Two-sided bounds for a Dirac particle in the Gaussian well

In the continuum in three dimensions (ħ = c = 1, unit mass), the radial Dirac equations are G′ + κG/r = (1 + E − V)F and F′ − κF/r = (1 − E + V)G, with V = −1.4e^(−0.1r²). Bound the lowest level above −1 for κ = −1 (1s1/2), κ = −2 (2p3/2) and κ = 1 (2p1/2). Errors are relative to the binding energy 1 − E.

Bounds are rounded outwards (lower ones down, upper ones up). Errors come from the printed numbers.

Eliminating F shows that Q = ∫[(G′ + κG/r)²/(1 + E − V) + (1 − E + V)G²] dr vanishes on an eigenfunction. Its denominator is positive for E > −1, as V ≤ 0. Completing the square with any guess y(r) for −F/G gives Q ≥ ∫(1 + y²)(L − E)G² dr, where L = V + (1 − y² + y′ − 2κy/r)/(1 + y²). So E ≥ inf L. Since Q falls as E rises, any G with Q < 0 at a trial energy under 1 puts a level below it (Talman's minimax). Averages are taken in G². From a simple start, and with coefficients from convex optimization, each step adds the term that does best and can be rounded and proved in interval arithmetic, with near ties going to the shorter formula. A few of the others, picked by rank, are compared with it, using unrounded and uncertified optima. The tables give L at a few radii, the lower bound's error, and the time to round and prove it. Errors are measured from the middle of a validated node count's interval.

Take κ = −1 (1s1/2).
1. With y = 0.3, L = V + (0.91 + 0.6/r)/1.09 ≥ 0.075, tightest at r ≈ 1.3.
2. Adding r/(25 + r²) removes 84% of the error. That gain would be 85% as large with r e^(−0.2r) and 32% with 1/(0.5 + r). The constant drops out. With y = 6r/(25 + r²), y′ + 2y/r = 6(75 + r²)/(25 + r²)² and L ≥ 0.245, tightest at r ≈ 1.7.
3. Adding r/√(4 + r²) removes 57% of the error. That gain would be 98% as large with r/(4 + r²) and under 1% with e^(−r). With y = 9r/(25 + r²) − 0.277r/√(4 + r²), y′ + 2y/r = 9(75 + r²)/(25 + r²)² − 0.554(6 + r²)/(4 + r²)^(3/2) and L ≥ 0.264, tightest at r ≈ 0 and 1.9.
4. Adding r/(5 + r) removes 68% of the error. That gain would be 69% as large with r/√(1 + r²) and 40% with 1/(2 + r). With y = 7r/(25 + r²) − 0.55r/√(4 + r²) + 1.211r/(5 + r), y′ + 2y/r = 7(75 + r²)/(25 + r²)² − 1.1(6 + r²)/(4 + r²)^(3/2) + 1.211(15 + 2r)/(5 + r)² and L ≥ 0.2737, tightest at r ≈ 0.85 and 2.2.
A node count gives 0.278264 < E < 0.278265.
step | L(0.3) | L(0.92) | L(1.6) | L(2.5) | L(4) | error | time
1 | 1.282 | 0.147 | 0.095 | 0.306 | 0.690 | 28% | 10 ms
2 | 0.314 | 0.278 | 0.246 | 0.282 | 0.449 | 4.6% | 30 ms
3 | 0.266 | 0.273 | 0.266 | 0.278 | 0.400 | 2.0% | 90 ms
4 | 0.2968 | 0.2741 | 0.2767 | 0.2752 | 0.3183 | 0.63% | 0.2 s
G = r e^(−0.85r) has ⟨V⟩ ≈ −1.00739 and ⟨0.85²/(1.312 − V)⟩ ≈ 0.31858, whose sum is below −0.688, so E ≤ 0.312 (4.7%). G = r e^(−1.55√(r² + 6.25)) has ⟨V⟩ ≈ −1.0490534 and ⟨(1.55r/√(6.25 + r²))²/(1.27847 − V)⟩ ≈ 0.3275162, whose sum is below −0.72153, so E ≤ 0.27847 (0.028%). The Schrödinger equation gives about 0.2957, rest mass included, which these bounds exclude even without the node count.

Take κ = −2 (2p3/2).
1. With y = 0.4, L = V + (0.84 + 1.6/r)/1.16 ≥ 0.474, tightest at r ≈ 1.9.
2. Adding r/(25 + r²) removes 79% of the error. That gain would be 84% as large with r e^(−0.2r). The constant drops out. With y = 5.7r/(25 + r²), y′ + 4y/r = 5.7(125 + 3r²)/(25 + r²)² and L ≥ 0.596, tightest at r ≈ 2.2.
3. Adding r/(4 + r²) removes 52% of the error. That gain would be 97% as large with r/√(4 + r²). With y = 6.7r/(25 + r²) − 0.26r/(4 + r²), y′ + 4y/r = 6.7(125 + 3r²)/(25 + r²)² − 0.26(20 + 3r²)/(4 + r²)² and L ≥ 0.613, tightest at r ≈ 2.5.
A node count gives 0.628528 < E < 0.628529.
step | L(0.8) | L(1.5) | L(2.3) | L(3.3) | L(5) | error | time
1 | 1.135 | 0.526 | 0.499 | 0.671 | 0.885 | 42% | 10 ms
2 | 0.692 | 0.624 | 0.597 | 0.645 | 0.739 | 8.8% | 40 ms
3 | 0.636 | 0.634 | 0.614 | 0.631 | 0.687 | 4.2% | 0.1 s
G = r² e^(−r) has ⟨V⟩ ≈ −0.77697 and ⟨1²/(1.645 − V)⟩ ≈ 0.42172, whose sum is below −0.355, so E ≤ 0.645 (4.4%). G = r² e^(−1.58√(r² + 6.25)) has ⟨V⟩ ≈ −0.8354332 and ⟨(1.58r/√(6.25 + r²))²/(1.62925 − V)⟩ ≈ 0.4646783, whose sum is below −0.37075, so E ≤ 0.62925 (0.19%).

Take κ = 1 (2p1/2).
1. With y = −1.06/r + 0.3, y′ − 2y/r = 3.18/r² − 0.6/r and L ≥ 0.429, tightest at r ≈ 0 and 1.9.
2. Adding r/(25 + r²) removes 88% of the error. That gain would be 98% as large with r e^(−0.2r). With y = −0.9/r − 0.2 + 6.6r/(25 + r²), y′ − 2y/r = 2.7/r² + 0.4/r − 6.6(25 + 3r²)/(25 + r²)² and L ≥ 0.544, tightest at r ≈ 0.95 and 2.5.
3. Adding r e^(−0.5r) removes 72% of the error. That gain would be 79% as large with r/(100 + r²). With y = −1.015/r + 0.1 + 5.7r/(25 + r²) − 0.2394r e^(−0.5r), y′ − 2y/r = 3.045/r² − 0.2/r − 5.7(25 + 3r²)/(25 + r²)² + 0.1197(2 + r)e^(−0.5r) and L ≥ 0.5553, tightest at r ≈ 0, 1.3 and 2.7.
A node count gives 0.559612 < E < 0.559613.
step | L(0.5) | L(1.2) | L(2) | L(3.1) | L(5) | error | time
1 | 0.770 | 0.555 | 0.431 | 0.598 | 0.877 | 30% | 90 ms
2 | 0.601 | 0.550 | 0.552 | 0.557 | 0.669 | 3.5% | 80 ms
3 | 0.5990 | 0.5559 | 0.5576 | 0.5572 | 0.5775 | 0.98% | 0.2 s
G = r² e^(−r) has ⟨V⟩ ≈ −0.77697 and ⟨(3/r − 1)²/(1.58 − V)⟩ ≈ 0.35639, whose sum is below −0.42, so E ≤ 0.58 (4.6%). G = r² e^(−1.44√(r² + 4)) has ⟨V⟩ ≈ −0.8387229 and ⟨(3/r − 1.44r/√(4 + r²))²/(1.55998 − V)⟩ ≈ 0.3986955, whose sum is below −0.44002, so E ≤ 0.55998 (0.083%).

Without the node counts, the best bounds above put E(−2) − E(−1) between 0.334 and 0.356, and E(1) − E(−2) between −0.074 and −0.053, which fixes the sign of this spin–orbit splitting.